A waveguide of width 5 with two bulges

x | 0 | 1 | 5 | 8 | 9 | 13 | 14 | 15 | 17 | 21 | 24
ceiling | 5 | 6 | 5 | 5 | 6 | 7 | 6 | 6 | 5 | 4 | 5
floor | 0 | −1 | 0 | 0 | −1 | −2 | −1 | −1 | 0 | 1 | 0

Two hard walls run straight between these heights, and level beyond them. Bound the eigenvalues λₙ of −∇² below the continuum.

Bounds are rounded outwards (lower ones down, upper ones up), and all levels with the potential V are rounded down. Gaps and percentages come from the printed numbers.

The continuum's edge is π²/25 = 0.3947842. A cross-section of width w costs at least V = π²/w², so the lowest level of −f″ + Vf is a lower bound. Trial states f(x) times the local transverse ground state instead see W = V + (π²(a² + ab + b²)/3 + (a − b)²/4)/w², where a and b are the floor's and ceiling's slopes. So every level of −f″ + Wf is an upper bound (Born–Huang).

x | w | a, b | Ww²
0 to 1 | 5 to 7 | −1, 1 | 4π²/3 + 1 = 14.16
1 to 5 | 7 to 5 | 1/4, −1/4 | 49π²/48 + 1/16 = 10.14
5 to 8 | 5 | 0, 0 | π² = 9.870
8 to 9 | 5 to 7 | −1, 1 | 4π²/3 + 1 = 14.16
9 to 13 | 7 to 9 | −1/4, 1/4 | 49π²/48 + 1/16 = 10.14
13 to 14 | 9 to 7 | 1, −1 | 4π²/3 + 1 = 14.16
14 to 15 | 7 | 0, 0 | π² = 9.870
15 to 17 | 7 to 5 | 1/2, −1/2 | 13π²/12 + 1/4 = 10.94
17 to 21 | 5 to 3 | 1/4, −1/4 | 49π²/48 + 1/16 = 10.14
21 to 24 | 3 to 5 | −1/3, 1/3 | 28π²/27 + 1/9 = 10.35

At the energy edge − κ², the solution that decays on the left starts with f′/f = κ. By Sturm, a level lies lower exactly if f has a node or ends with f′/f < −κ. In unit steps, integrate with each step's least V at κ = 0.43, and with its largest W at κ = 0.33. The integration carries unrounded values.

to x | w there | least V | f′/f | largest W | f′/f
1 | 7 | 0.201 | 0.295 | 0.566 | 0.451
2 | 13/2 | 0.201 | 0.221 | 0.240 | 0.277
3 | 6 | 0.234 | 0.200 | 0.282 | 0.214
4 | 11/2 | 0.274 | 0.220 | 0.335 | 0.217
5 | 5 | 0.326 | 0.274 | 0.406 | 0.274
6 | 5 | 0.395 | 0.356 | 0.395 | 0.300
7 | 5 | 0.395 | 0.397 | 0.395 | 0.314
8 | 5 | 0.395 | 0.416 | 0.395 | 0.322
9 | 7 | 0.201 | 0.287 | 0.566 | 0.447
10 | 15/2 | 0.175 | 0.196 | 0.207 | 0.251
11 | 8 | 0.154 | 0.116 | 0.180 | 0.112
12 | 17/2 | 0.137 | 0.036 | 0.158 | −0.019
13 | 9 | 0.122 | −0.052 | 0.140 | −0.176
14 | 7 | 0.122 | −0.151 | 0.289 | −0.209
15 | 7 | 0.201 | −0.188 | 0.201 | −0.377
16 | 6 | 0.201 | −0.242 | 0.304 | −0.575
17 | 5 | 0.274 | −0.235 | 0.438 | −0.950
18 | 9/2 | 0.395 | −0.079 | 0.501 | −6.6
19 | 4 | 0.487 | 0.189 | 0.634 | node
20 | 7/2 | 0.617 | 0.470 | 0.828 | –
21 | 3 | 0.806 | 0.696 | 1.126 | –
22 | 11/3 | 0.734 | 0.717 | 1.150 | –
23 | 13/3 | 0.526 | 0.608 | 0.770 | –
24 | 5 | 0.395 | 0.497 | 0.551 | –

The first ends above −0.43 with no node, so no level is below 0.2098. The second has a node, so λ₁ ≤ 0.2859. These and finer steps give these levels, where with V only the first is a bound:

step | levels with V | with W
1 | 0.2164, 0.3264 | 0.2823, 0.394212
1/4 | 0.2287, 0.3424 | 0.2599, 0.3750
1/32 | 0.2329, 0.3477 | 0.2543, 0.3688

Cutting off a lead 1.5 widths down with a Robin wall of coefficient κ leaves a tail that costs at least its threshold minus κ². So λₙ is at least the smaller of that and the cut region's n-th level, which finite elements bound by Lehmann–Goerisch. The same functions, with tails that decay at the rate κ, give upper bounds. Binding is the edge minus the upper bound.

n | κ | lower | upper | binding/edge | gap/binding
1 | 0.3863 | 0.245492 | 0.245496 | 37.8% | 0.0027%
2 | 0.1888 | 0.359106 | 0.359116 | 9.03% | 0.028%

Neumann cuts at x = 0 and 24 leave level 3 at or above 0.4532, so exactly two levels lie below the edge. Of the binding energies of the first two, in steps of 1/32, V gives 108% and 132%, and W gives 94% and 73%.